Two-electron density-matrix bounds for the H₅⁻ star at 1.6 Å, (6e, 5o)

The 5 protons are one at the centre (last) and 4 equally spaced on a circle of radius 1.6 Å about it. H is the Coulomb Hamiltonian of 6 electrons in the 5 natural orbitals of a ¹Ag CASSCF/cc-pVDZ solution. This finite model is defined by its integrals in double precision, and its lower bounds say nothing about the continuum.

Orbitals (D2h labels; main atomic weights):
1 (ag): σ; H1/H2/H3/H4 1s 56%, H5 1s 44%
2 (b₁u): nonbonding; H2/H4 1s 97%
3 (b₂u): nonbonding; H1/H3 1s 97%
4 (ag): nonbonding; H1/H2/H3/H4 1s 98%
5 (ag): σ*; H5 1s 53%, H1/H2/H3/H4 1s 43%

The determinant Φ with occupations |22200⟩ lies at −2.4236 hartree. E is H's lowest singlet eigenvalue, in millihartree (mEh) from there, and −E will be called the correlation energy. How closely does each positivity condition bound E, and what does it forbid?

Energy bounds are rounded outwards (lower ones down, upper ones up). The gaps and percentages that follow come from the printed numbers, and are rounded down where marked ≥.

⟨H⟩ is linear in the one- and two-electron density matrices (the moments), so its minimum under conditions that every state obeys is a lower bound, here certified in interval arithmetic. The minimizing moments are called the optimum. With annihilators a, occupations n = a†a and their total N, ⟨B†B⟩ ≥ 0 for any linear combination B of monomials aa (D), a†a† (Q) or a†a (G). For aaa (T1) or a†aa (T2), the three-electron terms cancel in ⟨B†B + BB†⟩ ≥ 0. The moments are spin-invariant, and obey the sum rules ⟨X(N − 6)⟩ = ⟨XS_z⟩ = 0 for X = 1 or a†a. So the 6 electrons form 6 singlet and 9 triplet pairs, and the 4 holes 3 and 3. The 76 distinct moments fill blocks of these sizes.
operators | Ag | B₃g | B₁u | B₂u
D, Q, spin 0 | 8 | 1 | 3 | 3
D, Q, spin 1 | 3 | 1 | 3 | 3
G, spin 0 | 11 | 2 | 6 | 6
G, spin 1 | 11 | 2 | 6 | 6
T1, spin 1/2 | 14 | 6 | 10 | 10
T1, spin 3/2 | 1 | 3 | 3 | 3
T2, spin 1/2 | 45 | 18 | 31 | 31
T2, spin 3/2 | 15 | 9 | 13 | 13

H couples Φ by V = 109 mEh to a function with occupations |22020⟩ that lies Δ = 250 above it, so those two alone reach about Δ/2 − √(V² + Δ²/4) = −41. Full CI (19 ¹Ag functions) gives a state Ψ with the leading weights |22200⟩ 0.721, |22020⟩ 0.079, |20220⟩ 0.079, |22011⟩ 0.047, |20211⟩ 0.047, |20022⟩ 0.0074 and occupations 1.981, 1.721, 1.721, 0.431, 0.146. Ψ proves E ≤ −141.1994 and is numerically exact, so a lower bound's gap to that is its own slack. Among cheaper upper bounds, CISD (12 functions) gives −130.0 and CISDT (16 functions) gives −132.9.

In the ladder, Pauli caps each spin orbital at one electron. An eigenvalue is the least value of a condition's mean square over B with coefficients of norm 1, and the last column has those below −10⁻⁵ of the next two conditions, at each optimum.
conditions | E ≥ | gap | gap over −E | seconds | eigenvalues
D | −1290 | 1148.8006 | 814% | 0.01 | Q −1.1, G −3.1
D+Pauli | −1256 | 1114.8006 | 790% | 0.01 | Q −0.81, G −3.0
DQ | −197.7 | 56.5006 | 40% | 0.01 | G −0.29, T1 −0.19
DG | −181.6 | 40.4006 | 29% | 0.02 | Q −0.19, T1 −0.16
DQG | −147.50 | 6.3006 | 4.5% | 0.02 | T1 −0.016, T2 −0.026
DQG+T1 | −143.48 | 2.2806 | 1.6% | 0.03 | T2 −0.010
DQG+T2 | −141.2171 | 0.0177 | 0.013% | 0.08 | T1 −0.00012
DQG+T1+T2 | −141.2113 | 0.0119 | 0.0084% | 0.09 | –

D alone lets orbital 1 [σ] hold 2.23 electrons, and Pauli closes 3.0% of the D gap.

The D+Pauli optimum violates Q, for example on orbitals 2, 3 [nonbonding]. For B = a†₂↑a†₃↓, B†B = (1−n₂↑)(1−n₃↓) = 1 − n₂↑ − n₃↓ + n₂↑n₃↓ has the mean 0.007 in Ψ, but −0.497 in that optimum. In all, Q closes 95% of the D+Pauli gap. Imposing this inequality alone gives E ≥ −1177, or 7.5% of the gain from Q. All of Q on these 2 orbitals gives E ≥ −1037, or 21% of that gain.

The DQ optimum violates G, for example on orbital 2 [nonbonding]. For B = a†₂↑a₂↓, B†B = (1−n₂↑)n₂↓ = n₂↓ − n₂↑n₂↓ has the rounded mean 0.000 in Ψ, but −0.069 in that optimum. In all, G closes 89% of the DQ gap. Imposing this inequality alone gives E ≥ −188.4, or 19% of the gain from G.

The DG optimum violates Q, for example on orbitals 2, 3, 4 [nonbonding]. Take B₁ = a†₄↑a†₄↓, B₂ = a†₃↑a†₃↓ and B₃ = a†₂↑a†₂↓.
rounded mean of | Ψ | DG
B₁†B₁ = (1−n₄↑)(1−n₄↓) = 1 − n₄↑ − n₄↓ + n₄↑n₄↓ | 0.736 | 0.695
B₂†B₂ = (1−n₃↑)(1−n₃↓) = 1 − n₃↑ − n₃↓ + n₃↑n₃↓ | 0.140 | 0.095
B₃†B₃ = (1−n₂↑)(1−n₂↓) = 1 − n₂↑ − n₂↓ + n₂↑n₂↓ | 0.140 | 0.095
B₁†B₂ = a₄↓a₄↑a†₃↑a†₃↓ = a†₃↑a†₃↓a₄↓a₄↑ | −0.247 | −0.229
B₁†B₃ = a₄↓a₄↑a†₂↑a†₂↓ = a†₂↑a†₂↓a₄↓a₄↑ | −0.247 | −0.229
B₂†B₃ = a₃↓a₃↑a†₂↑a†₂↓ = a†₂↑a†₂↓a₃↓a₃↑ | 0.036 | −0.125
For B = B₁ + B₂ + B₃, the last column gives ⟨B†B⟩ = 0.695 + 0.095 + 0.095 − 2×0.229 − 2×0.229 − 2×0.125 = −0.281, against 0.100 in Ψ. In all, Q closes 84% of the DG gap. Imposing this 3×3 block alone gives E ≥ −181.1, or 1.5% of the gain from Q. All of Q on these 3 orbitals gives E ≥ −180.5, or 3.2% of that gain.

The DQG optimum violates T1, for example on orbitals 1 [σ], 2, 3, 4 [nonbonding] and 5 [σ*]. Take B₁ = a₂↓a₂↑a₁↑, B₂ = a₃↓a₃↑a₁↑ and B₃ = a₅↓a₄↑a₁↑ (braces are anticommutators).
rounded mean of | Ψ | DQG
{B₁†, B₁} = n₁↑n₂↑n₂↓ + (1−n₁↑)(1−n₂↑)(1−n₂↓) = 1 − n₁↑ − n₂↑ − n₂↓ + n₁↑n₂↑ + n₁↑n₂↓ + n₂↑n₂↓ | 0.853 | 0.850
{B₂†, B₂} = n₁↑n₃↑n₃↓ + (1−n₁↑)(1−n₃↑)(1−n₃↓) | 0.853 | 0.850
{B₃†, B₃} = n₁↑n₄↑n₅↓ + (1−n₁↑)(1−n₄↑)(1−n₅↓) | 0.055 | 0.043
{B₁†, B₂} = [n₁↑ + (1−n₁↑)]a†₂↑a†₂↓a₃↓a₃↑ = a†₂↑a†₂↓a₃↓a₃↑ | 0.036 | 0.030
{B₁†, B₃} = [n₁↑ + (1−n₁↑)]a†₂↑a†₂↓a₅↓a₄↑ = a†₂↑a†₂↓a₅↓a₄↑ | −0.144 | −0.145
{B₂†, B₃} = [n₁↑ + (1−n₁↑)]a†₃↑a†₃↓a₅↓a₄↑ = a†₃↑a†₃↓a₅↓a₄↑ | 0.144 | 0.145
For B = B₁ − B₂ + 5B₃, the last column gives ⟨B†B + BB†⟩ = 0.850 + 0.850 + 25×0.043 − 2×0.030 − 10×0.145 − 10×0.145 = −0.185, against 0.129 in Ψ. In all, T1 closes 64% of the DQG gap. Imposing this 3×3 block alone gives E ≥ −146.57, or 23% of the gain from T1.

The DQG optimum violates T2, for example on orbitals 1 [σ], 4 [nonbonding] and 5 [σ*]. Take B₁ = a†₄↓a₅↑a₁↑ and B₂ = a†₁↓a₄↑a₁↑.
rounded mean of | Ψ | DQG
{B₁†, B₁} = n₁↑(1−n₄↓)n₅↑ + (1−n₁↑)n₄↓(1−n₅↑) = n₄↓ − n₁↑n₄↓ + n₁↑n₅↑ − n₄↓n₅↑ | 0.008 | 0.013
{B₂†, B₂} = n₁↑(1−n₁↓)n₄↑ + (1−n₁↑)n₁↓(1−n₄↑) | 0.000 | −0.003
{B₁†, B₂} = [n₁↑ + (1−n₁↑)]a†₁↓a†₅↑a₄↓a₄↑ = a†₁↓a†₅↑a₄↓a₄↑ | 0.000 | −0.015
The last column's −0.003 for B₂ is already impossible, and the cross term makes it worse. For B = B₁ + B₂, ⟨B†B + BB†⟩ = 0.013 − 0.003 − 2×0.015 = −0.020, against 0.008 in Ψ. In all, T2 closes 99.7% of the DQG gap. Imposing this 2×2 block alone gives E ≥ −146.48, or 16% of the gain from T2. All of T2 on these 3 orbitals gives E ≥ −145.13, or 38% of that gain.

The DQG+T1 optimum violates T2, for example on orbitals 1 [σ] and 2, 4 [nonbonding]. Take B₁ = a†₂↓a₂↑a₁↑ and B₂ = a†₁↓a₄↑a₁↑.
rounded mean of | Ψ | DQG+T1
{B₁†, B₁} = n₁↑n₂↑(1−n₂↓) + (1−n₁↑)(1−n₂↑)n₂↓ = n₂↓ + n₁↑n₂↑ − n₁↑n₂↓ − n₂↑n₂↓ | 0.0000 | 0.0025
{B₂†, B₂} = n₁↑(1−n₁↓)n₄↑ + (1−n₁↑)n₁↓(1−n₄↑) | 0.0001 | −0.0003
{B₁†, B₂} = −[n₁↑ + (1−n₁↑)]a†₁↓a†₂↑a₄↑a₂↓ = −a†₁↓a†₂↑a₄↑a₂↓ | 0.0000 | −0.0045
The last column's −0.0003 for B₂ is already impossible, and the cross term makes it worse. For B = B₁ + B₂, ⟨B†B + BB†⟩ = 0.0025 − 0.0003 − 2×0.0045 = −0.0068, against 0.0001 in Ψ. In all, T2 closes 99.5% of the DQG+T1 gap. Imposing this 2×2 block alone gives E ≥ −142.532, or 42% of the gain from T2. All of T2 on these 3 orbitals gives E ≥ −142.242, or 55% of that gain.

The optima's moments, here and above, are uncertified. In this selection, n with no arrow counts both spins, and S is an orbital's spin.
rounded mean of | Ψ | DQG+T1+T2 | DQG+T1 | DQG | DQ
n₁ | 1.981 | 1.981 | 1.974 | 1.955 | 1.930
n₂, n₃ | 1.721 | 1.721 | 1.714 | 1.713 | 1.660
n₄ | 0.431 | 0.431 | 0.442 | 0.454 | 0.457
n₅ | 0.146 | 0.146 | 0.156 | 0.166 | 0.293
a†₄↑a†₄↓a₂↓a₂↑ | −0.247 | −0.247 | −0.248 | −0.239 | −0.282
a†₅↑a†₅↓a₁↓a₁↑ | −0.086 | −0.086 | −0.099 | −0.125 | −0.180
a†₅↑a†₅↓a₂↓a₂↑ | −0.078 | −0.078 | −0.072 | −0.062 | −0.140
S₄·S₅ | −0.071 | −0.071 | −0.075 | −0.062 | −0.153

So −141.2113 ≤ E ≤ −141.1994. CISD provably holds at least 130.0/147.50 ≥ 88.1% of the correlation energy by DQG, and 130.0/141.2113 ≥ 92.0% by DQG+T1+T2.